Bottom of the lowest band, from local energies, in a hexagonal lattice with plane group p6mm

A particle in the infinite continuum has H = −∇² + V, where

V = 2 C₁ − C₂ + 0.6 C₃
C₁ = cos x + cos y + cos(x − y)
C₂ = cos(2x − y) + cos(x − 2y) + cos(x + y)
C₃ = cos(4x − 2y) + cos(2x − 4y) + cos(2x + 2y)

The coordinates are the phases bᵢ·r of the cell's reciprocal basis, so ∇² = ∂x² + ∂x∂y + ∂y², with energies in units of ħ²b₁²/2m. Reciprocal vectors G = (h, j) have integer entries, and |G|² = h² + hj + j². Bound the least energy E₀, which is measured from V's mean.

Bounds are rounded outwards (lower ones down, upper ones up). Percentages come from the printed numbers.

Term by term V ≥ −(2×3 + 1×3 + 0.6×3) = −10.8, and subdividing the cell proves V ≥ v = −4.72. To improve on E₀ ≥ −4.72, write H = (∇ + ∇S)†·(∇ + ∇S) + ε, with S real and periodic. Here ε = V + ∇²S − |∇S|² is the local energy of exp(−S). The first term is nonnegative and annihilates exp(−S), so min ε ≤ E₀ ≤ max ε (Barta).

Build S from C₁, C₂ and C₃. Each symmetrized wave C below has −∇²C = tC, so its coefficient in ∇Cᵢ·∇Cⱼ is that in CᵢCⱼ times (tᵢ + tⱼ − t)/2.

wave | t | size at most
C₁ | 1 | 3
C₂ | 3 | 3
C₃ | 12 | 3
C₄ = cos 2x + cos 2y + cos(2x − 2y) | 4 | 3
C₅ = cos(3x − 2y) + cos(3x − y) + cos(2x − 3y) + cos(2x + y) + cos(x − 3y) + cos(x + 2y) | 7 | 6
C₆ = cos 3x + cos 3y + cos(3x − 3y) | 9 | 3
C₇ = cos(4x − 3y) + cos(4x − y) + cos(3x − 4y) + cos(3x + y) + cos(x − 4y) + cos(x + 3y) | 13 | 6
C₈ = cos(5x − 3y) + cos(5x − 2y) + cos(3x − 5y) + cos(3x + 2y) + cos(2x − 5y) + cos(2x + 3y) | 19 | 6
C₉ = cos(5x − 4y) + cos(5x − y) + cos(4x − 5y) + cos(4x + y) + cos(x − 5y) + cos(x + 4y) | 21 | 6
C₁₀ = cos(6x − 3y) + cos(3x − 6y) + cos(3x + 3y) | 27 | 3
C₁₁ = cos 6x + cos 6y + cos(6x − 6y) | 36 | 3
C₁₂ = cos(8x − 4y) + cos(4x − 8y) + cos(4x + 4y) | 48 | 3

C₁² = 3/2 + C₁ + C₂ + (1/2) C₄, so |∇C₁|² = 3/2 + (1/2) C₁ − (1/2) C₂ − (1/2) C₄
C₁C₂ = C₁ + C₄ + (1/2) C₅, so ∇C₁·∇C₂ = (3/2) C₁ − (3/4) C₅
C₁C₃ = (1/2) C₅ + (1/2) C₇ + (1/2) C₈, so ∇C₁·∇C₃ = (3/2) C₅ − (3/2) C₈
C₂² = 3/2 + C₂ + C₆ + (1/2) C₃, so |∇C₂|² = 9/2 + (3/2) C₂ − (3/2) C₆ − (3/2) C₃
C₂C₃ = (1/2) C₂ + C₆ + (1/2) C₉ + (1/2) C₁₀, so ∇C₂·∇C₃ = 3 C₂ + 3 C₆ − (3/2) C₉ − 3 C₁₀
C₃² = 3/2 + C₃ + C₁₁ + (1/2) C₁₂, so |∇C₃|² = 18 + 6 C₃ − 6 C₁₁ − 6 C₁₂

For S = s₁C₁ + s₂C₂ + s₃C₃, ε has mean −1.5 s₁² − 4.5 s₂² − 18 s₃², and its terms include C₁ times 2 − s₁ − 0.5 s₁² − 3 s₁s₂, C₂ times −1 − 3 s₂ + 0.5 s₁² − 1.5 s₂² − 6 s₂s₃ and C₃ times 0.6 − 12 s₃ + 1.5 s₂² − 6 s₃².

The coefficients 2, −1/3 and 0.05 would make ∇²S cancel V. Tuned for a term-by-term estimate, S = 1.1 C₁ + 0.04 C₂ + 0.02 C₃ gives
ε = −1.8294 + 0.163 C₁ − 0.5222 C₂ + 0.36 C₃ + 0.605 C₄ − 0.0024 C₆ + 0.066 C₈ + 0.0024 C₉ + 0.0048 C₁₀ + 0.0024 C₁₁ + 0.0024 C₁₂.
The waves add up to at most 5.397 in size, so E₀ ≥ −7.23, which is no better than v.

Tuned for the true minimum, S = 0.32 C₁ − 0.25 C₂ + 0.046 C₃ gives
ε = −0.472938 + 1.8688 C₁ − 0.22355 C₂ + 0.129054 C₃ + 0.0512 C₄ − 0.16416 C₅ + 0.16275 C₆ + 0.04416 C₈ − 0.0345 C₉ − 0.069 C₁₀ + 0.012696 C₁₁ + 0.012696 C₁₂.
At (π, π/2), ε ≈ −3.12, and subdivision proves −3.13 ≤ ε ≤ 4.5 everywhere.

Since min ε is concave in S, it can be maximized numerically, and then proved by subdivision. The listed waves join S in order of their terms' sizes in the last ε above. The shortfall is measured from the upper end of −2.7703 ≤ E₀ ≤ −2.7702, which Ritz's method and a Schur complement give in 486 fully symmetric functions (the ground state is positive, so it has that symmetry).

waves in S | rounded coefficients of C₁, C₂, C₃ | E₀ ≥ | relative shortfall | time
C₁, C₂ and C₃ | 0.32, −0.25, 0.045 | −3.124 | 13% | 17 ms
+ C₅, C₆ | 0.78, −0.23, 0.028 | −2.978 | 7.5% | 47 ms
+ C₈, C₉, C₁₀ | 0.84, −0.26, 0.036 | −2.866 | 3.5% | 0.1 s
+ C₄, C₇, C₁₁, C₁₂ | 1.2, −0.12, 0.03 | −2.821 | 1.8% | 0.4 s
+ 12 more from the previous row's ε | 1.2, −0.16, 0.02 | −2.781 | 0.39% | 2.9 s

Add one wave to C₁, C₂ and C₃ and optimize again, for six of the nine others. C₄ with a rounded coefficient of 0.092 gives E₀ ≥ −3.059 (removing 18% of the shortfall), C₅ with −0.026 gives −3.041 (23%), C₆ with 0.020 gives −3.042 (23%), C₈ with 0.0030 gives −3.111 (3.7%), C₉ with −0.0021 gives −3.107 (4.8%) and C₁₀ with −0.0048 gives −2.969 (44%).

Second-order perturbation theory gives −2²×(3/2)/1 − 1²×(3/2)/3 − 0.6²×(3/2)/12 ≈ −6.545, which is provably too low, by about 136% of |E₀|.